A spin-5 Bose gas with collision energies 5, 0, 5, 2, 5, 2: bounds for all particle numbers

N bosons of spin f = 5 share one spatial mode, so each has 11 states. With n_F the number of pairs of total spin F = 0, 2, 4, 6, 8, 10,
H = 5 n₀ + 5 n₄ + 2 n₆ + 5 n₈ + 2 n₁₀.
Bound the ground-state energy E_N for every N, and the energy per pair e = lim 2E_N/N².

Bounds are rounded outwards (lower ones down, upper ones up), and the certificate's constant and x_F terms down. Gaps and percentages come from the printed numbers, and pair fractions are rounded to sum to 1.

The energy per pair is linear in the fractions x_F of pairs with each F, and any condensate bounds it from above. In one Zeeman state the x_F are squared Clebsch–Gordan coefficients, and the energies are about 2 for |5⟩, 3.421 for |4⟩, 2.758 for |3⟩, 3.346 for |2⟩, 2.626 for |1⟩ and 2.958 for |0⟩. The lowest has x = (0, 0, 0, 0, 0, 1). Among all superpositions of two Zeeman states, the following have the two lowest interior minima. The state √p |4⟩ + √(1 − p) |−3⟩ has at most (65/19) p² + (262/95) (1 − p)² + 3.8237 p(1 − p), which is at most 2.454 at p = 0.359. The state √p |2⟩ + √(1 − p) |0⟩ has at most (3497/1045) p² + 2.9583 (1 − p)² + 3.6421 p(1 − p), which is at most 2.473 at p = 0.427. A search over all 11 amplitudes finds nothing below the best of these, so e ≤ 2.000, with x ≈ (0, 0, 0, 0, 0, 1.000).

For k = 1, …, 10, the rank-k multipole's square, N + 2 Σ R_k(F) n_F with the 6j symbol R_k(F) = 11{5 5 F; 5 5 k}, isn't negative. So G_k = Σ R_k(F) x_F ≥ −1/(N − 1), which tends to 0. Minimizing over the x_F under such conditions bounds e from below. Start from e ≥ 0 at x₂ = 1, and each time impose the violated one that gains most. Only the closest runners-up are named, and bounds come from the unrounded minima.
1. G₆ = (13260 x₀ − 5066 x₂ + 2040 x₄ − 1271 x₆ + 4614 x₈ + 225 x₁₀)/13260 is −0.382 there. Imposing G₆ ≥ 0 gives e ≥ 1.382, at x₀ = 149/539 and x₂ = 390/539. In its place, G₈ (which was −0.45) would give 1.123, G₃ (which was −0.45) would give 1.086 and G₁ (which was −0.90) would give 1.038.
2. G₉ = (−16796 x₀ + 1938 x₂ + 7752 x₄ + 2109 x₆ + 134 x₈ + x₁₀)/16796 is −0.193 there. Imposing G₉ ≥ 0 gives e ≥ 1.901, at x₀ ≈ 0.007, x₂ ≈ 0.060 and x₁₀ ≈ 0.933. In its place, G₅ (which was −0.17) would give 1.776, G₃ (which was −0.60) would give 1.739 and G₁ (which was −0.93) would give 1.675.
3. G₈ = (41990 x₀ − 18734 x₂ + 6460 x₄ + 14611 x₆ + 2001 x₈ + 25 x₁₀)/41990 is −0.019 there. Imposing G₈ ≥ 0 gives e ≥ 1.914, at x₀ ≈ 0.012, x₂ ≈ 0.061, x₆ ≈ 0.042 and x₁₀ ≈ 0.885.
All 10 now hold. As Σ x_F = 1,
5 x₀ + 5 x₄ + 2 x₆ + 5 x₈ + 2 x₁₀ ≥ 1.9144 + 5 G₆ + 2.6 G₉ + 0.685 G₈ + 1.0109 x₄ + 1.2923 x₈,
so for every N, 1.9144 N(N − 1) − 8.285 N ≤ 2E_N ≤ 2 N(N − 1). This certificate is rounded.

Unrounded, the best condensate has, for k ≤ 8, G₁ ≈ 0.83, G₂ ≈ 0.58, G₃ ≈ 0.33, G₄ ≈ 0.15, G₅ ≈ 0.058, G₆ ≈ 0.017, G₇ ≈ 0.0038, G₈ ≈ 0.00060. Its excess of 0.0856 over 1.9144 comes from the certificate's terms (multiplier times value in the unrounded state), led by 5·0.0170 for G₆ (99%).

Any q of the bosons have at least the q-particle ground energy, so that energy per pair also bounds e. It can be taken for the plain H, or after subtracting the best multiples of the G_k.
q | levels | e ≥, plain | e ≥, with G_k | gap | time
2 | 6 | 0.000 | 1.914 | 8.0% | <1 ms
3 | 18 | 1.359 | 1.928 | 6.7% | 0.2 s
4 | 55 | 1.359 | 1.937 | 5.9% | 0.4 s
6 | 338 | 1.761 | 1.951 | 4.6% | 0.7 s
Gaps are shares of 203/66 − 2.000, the gain over the mean pair energy. So 1.951 ≤ e ≤ 2.000, with the lower bound from the row q = 6, whose own certificate isn't printed.

At finite N, the bounds on E_N are:
N | ≥ (same certificate) | ≥ (linear program at this N) | ≤ (diagonalization) | ≤ (condensate)
5 | −1.6 | 8.0 | 17.0 | 20.0
6 | 3.8 | 14.3 | 26.5 | 30.0
8 | 20.4 | 32.8 | 52.3 | 56.0
9 | 31.6 | 44.7 | 69.1 | 72.0
12 | 76.6 | 90.6 | 130.3 | 132.0